Two charged anyons with statistics parameter 1/4 in a trap, between two solvable couplings

Two anyons in a plane gain the phase exp(iπα), α = 1/4, on exchange, and their wavefunction vanishes at contact. They have H = ½(p₁² + p₂² + r₁² + r₂²) + V in oscillator units, with V = 2/r at distance r. E is the lowest level with relative angular momentum α and an unexcited centre of mass.

Bounds are rounded outwards (lower ones down, upper ones up), and λ's fraction of the way between the solvable couplings is rounded down. Relative errors come from the printed numbers.

Write the state as f(r) times the free r^(1/4) exp(−r²/4). On f, H = 9/4 + K + V, and means ⟨…⟩ have the weight r^(3/2) exp(−r²/2). Here Krᵏ = k rᵏ − k(k + 1/2) rᵏ⁻². With V = λ/r and ε = E − 9/4, f = Σcₖrᵏ needs k(k + 1/2)cₖ = λcₖ₋₁ + (k − 2 − ε)cₖ₋₂, with c₀ = 1.

To end at degree 1 the series needs ε = 1, and then c₁ = (2/3)λ and c₂ = −1/5 + (2/15)λ². The largest zero of c₂, λ² = 3/2, λ ≈ 1.22474, gives the nodeless ground state f ≈ 1 + 0.8165r.

To end at degree 2 the series needs ε = 2, and then c₁ = (2/3)λ, c₂ = −2/5 + (2/15)λ² and c₃ = −(32/315)λ + (4/315)λ³. The largest zero of c₃, λ² = 8, λ ≈ 2.82843, gives likewise f ≈ 1 + 1.886r + 0.6667r².

ε(λ) is concave, being a minimum of linear functions, and λ = 2 lies at least 0.48342 of the way from 1.22474 to 2.82843, so ε ≥ 1 + 0.48342 ≥ 1.483. The two exact states, used as trial states, give the tangents 1 + 0.77526 × 0.70781 ≤ 1.549 and 2 − 0.82843 × 0.55875 ≤ 1.538, whose slopes are their means of 1/r. The chord can be rescaled. Give the first problem 0.54 of the relative kinetic energy and 0.42 of the trap, and the second the rest. They use 1.22474(0.54³ × 0.42)^¼ + 2.82843(0.46³ × 0.58)^¼ ≈ 1.9998 of λ, so ε ≥ (9/4)√(0.54 × 0.42) + (13/4)√(0.46 × 0.58) − 5/4 ≥ 1.5002.

At λ = 2 itself, take ε = 1.384, the best from a scan, and stop at degree 2, working with exact coefficients and rounding only for display:
f ≈ 1 + (4/3)r + 0.25653r²
(K + V − 1.384)f ≈ 0.001067r + 0.1580r².
Both are positive, so Barta gives ε ≥ 1.384.

⟨Krᵏ⟩ = 0 and ⟨r⟩ = μ = √2 Γ(7/4)/Γ(5/4) ≈ 1.433966 give ⟨r²⟩ = 5/2, ⟨r³⟩ = (7/2)μ and ⟨r⁴⟩ = 45/4. So Barta's unrounded f has ⟨f²⟩ ≈ 14.725, mean 1.384 + 0.130057 and variance 0.002279. The series ends at degree 3 with one change of sign at λ ≈ 1.435, where the second level is therefore at least 3, and it rises with λ, so Temple subtracts 0.002279/(3 − 1.514057).

Against the estimate ε ≈ 1.51285402 from 14 powers:
method | ε | relative error
chord | ≥ 1.483 | 2.0%
rescaled chord | ≥ 1.5002 | 0.84%
series of degree 2 | ≥ 1.384 | 8.5%
Temple | ≥ 1.51252 | 0.022%
better tangent | ≤ 1.538 | 1.7%
mean of Barta's f | ≤ 1.5141 | 0.082%
Hence 3.76252 ≤ E ≤ 3.7641.